Closed-walk bounds for the Kitaev model on a planar tiling (5³; 5².9; 5.6.9), K = (3, 2, 1, 3)

Spins 1/2, with their three Pauli matrices Γ, sit on an infinite planar tiling with the polygons (5³; 5².9; 5.6.9) around its vertices. Its 2D cell has ten sites (A1 to A6, B1 to B3, C), and A6(0,−1) is A6 shifted by (0,−1) cells. Each cell's 15 bonds form four symmetry classes:
class 1, K₁ = 3: A1–B1, A2–B2, A3–B1, A4–B3, A5–B2, A6–B3 (making three-site paths)
class 2, K₂ = 2: A1–A6(0,−1), A2–A4(1,−1), A3–A5(−1,0) (making dimers)
class 3, K₃ = 1: A1–A2, A3–A4, A5–A6 (making dimers)
class 4, K₄ = 3: B1–C, B2–C, B3–C (making three-arm stars)
A site uses a different Γ for each of its bonds in H = Σ K ΓᵢΓⱼ. Bound the ground-state energy per site, e, without assuming a flux sector.

Bounds are rounded outwards (lower ones down, upper ones up), and any percentage after “over” down. Gaps come from the printed bounds.

Kitaev's mapping turns H into free Majorana fermions with conserved bond signs uᵢⱼ = −uⱼᵢ = ±1. For the best signs, e = −⟨|ε|⟩/2, averaged over the eigenvalues ε of Mᵢⱼ = iKuᵢⱼ. Row sums show |ε| ≤ 9. The moments μₙ = ⟨εⁿ⟩ count closed walks, and odd loops cancel against their reverses. Let w₁, w₂ be the mean product of iu around these loops, from −1 (π flux) to 1:
w₁: A1–A2–A4(1,−1)–A3(1,−1)–A5(0,−1)–A6(0,−1), one hexagon a cell
w₂: A1–A2–B2–C–B3–A4–A3–B1, three octagons a cell
With ΣK² = 14 at A1, 27 at B1 and 27 at C,
  μ₂ = 96/5
  μ₄ = 3312/5
  μ₆ = 26877 + (48/5)w₁
  μ₈ = 5906964/5 + (4416/5)w₁ + (17496/5)w₂
  μ₁₀ = 271301751/5 + 62640w₁ + 433026w₂

Cauchy–Schwarz gives e ≥ −√μ₂/2 ≥ −2.1909. An even polynomial that touches t = |ε| from above at 5/2 and 13/2 uses more:
  1643525 + 386364t² − 7248t⁴ + 64t⁶ − 1516320t = (2t − 5)²(2t − 13)²(389 + 72t + 4t²) ≥ 0.
Averaging gives 1516320⟨|ε|⟩ ≤ 29903833/5 + (3072/5)w₁, which is at most 5981381, at w₁ = 1. So e ≥ −5981381/3032640 > −1.9724.

For a trial sector, take u = 1 along each bond as listed, but −1 on A5–B2 and A1–A2, repeated in every cell. Then w₁ = 1 and w₂ = −1, and this sector has μ₄ = 3312/5 and μ₆ = 134433/5. Hölder's inequality gives e ≤ −√(μ₂³/μ₄)/2 ≤ −1.6344, and polynomials under |ε| of degree 8, 12, 16, 20 and 60 give −1.7889, −1.8458, −1.8771, −1.8905 and −1.9068. An uncertified band sum is −1.9069.

Any even polynomial above |ε| on [0, 9] bounds e from below once every loop is given its worst flux. A linear program picks one of each degree, and Sturm's theorem checks it. The last two columns describe the uncertified optimum, and like the gap they use the loop relations.
degree | loop types | e ≥ | with loop relations | relative gap to −1.9068 | touches at t | w₁, w₂
2 | 0 | −2.1909 | −2.1909 | 15% | 4.4 | –
4 | 0 | −2.0862 | −2.0862 | 9.4% | 3.8, 9.0 | –
6 | 1 | −1.9724 | −1.9724 | 3.4% | 2.5, 6.5 | 1
8 | 2 | −1.9575 | −1.9575 | 2.7% | 2.3, 6.2, 9.0 | 1, −1
10 | 2 | −1.9222 | −1.9222 | 0.81% | 1.6, 4.7, 6.9 | 1, −1
12 | 5 | −1.9197 | −1.9197 | 0.68% | 1.6, 4.7, 6.9, 9.0 | 1, −1
14 | 7 | −1.9141 | −1.9138 | 0.37% | 1.4, 4.1, 5.5, 7.0 | 1, −1
16 | 18 | −1.9135 | −1.9131 | 0.33% | 1.4, 4.0, 5.4, 7.0, 9.0 | 1, −1
18 | 48 | −1.9124 | −1.9114 | 0.24% | 1.3, 3.4, 4.9, 6.3, 7.0 | 1, −1
20 | 114 | −1.9122 | −1.9110 | 0.22% | 1.3, 3.2, 4.8, 6.1, 7.0, 9.0 | 1, −1
The 3825 loop relations at degree 20 are among the linear inequalities that follow when two loops' signs fix that of a third.

The best lower bound is the table's entry for degree 20 with loop relations, from a separate polynomial that isn't printed. So −1.9110 ≤ e ≤ −1.9068. At degree 20 with the loop relations, w₁ ≤ −0.75 would force e ≥ −1.9067, so over 12% of those hexagons have zero flux; and w₂ ≥ −0.28 would force e ≥ −1.9067, so over 64% of those octagons have π flux. The 0.0042 between the bounds is too wide for this energy argument to fix the sign of w₁.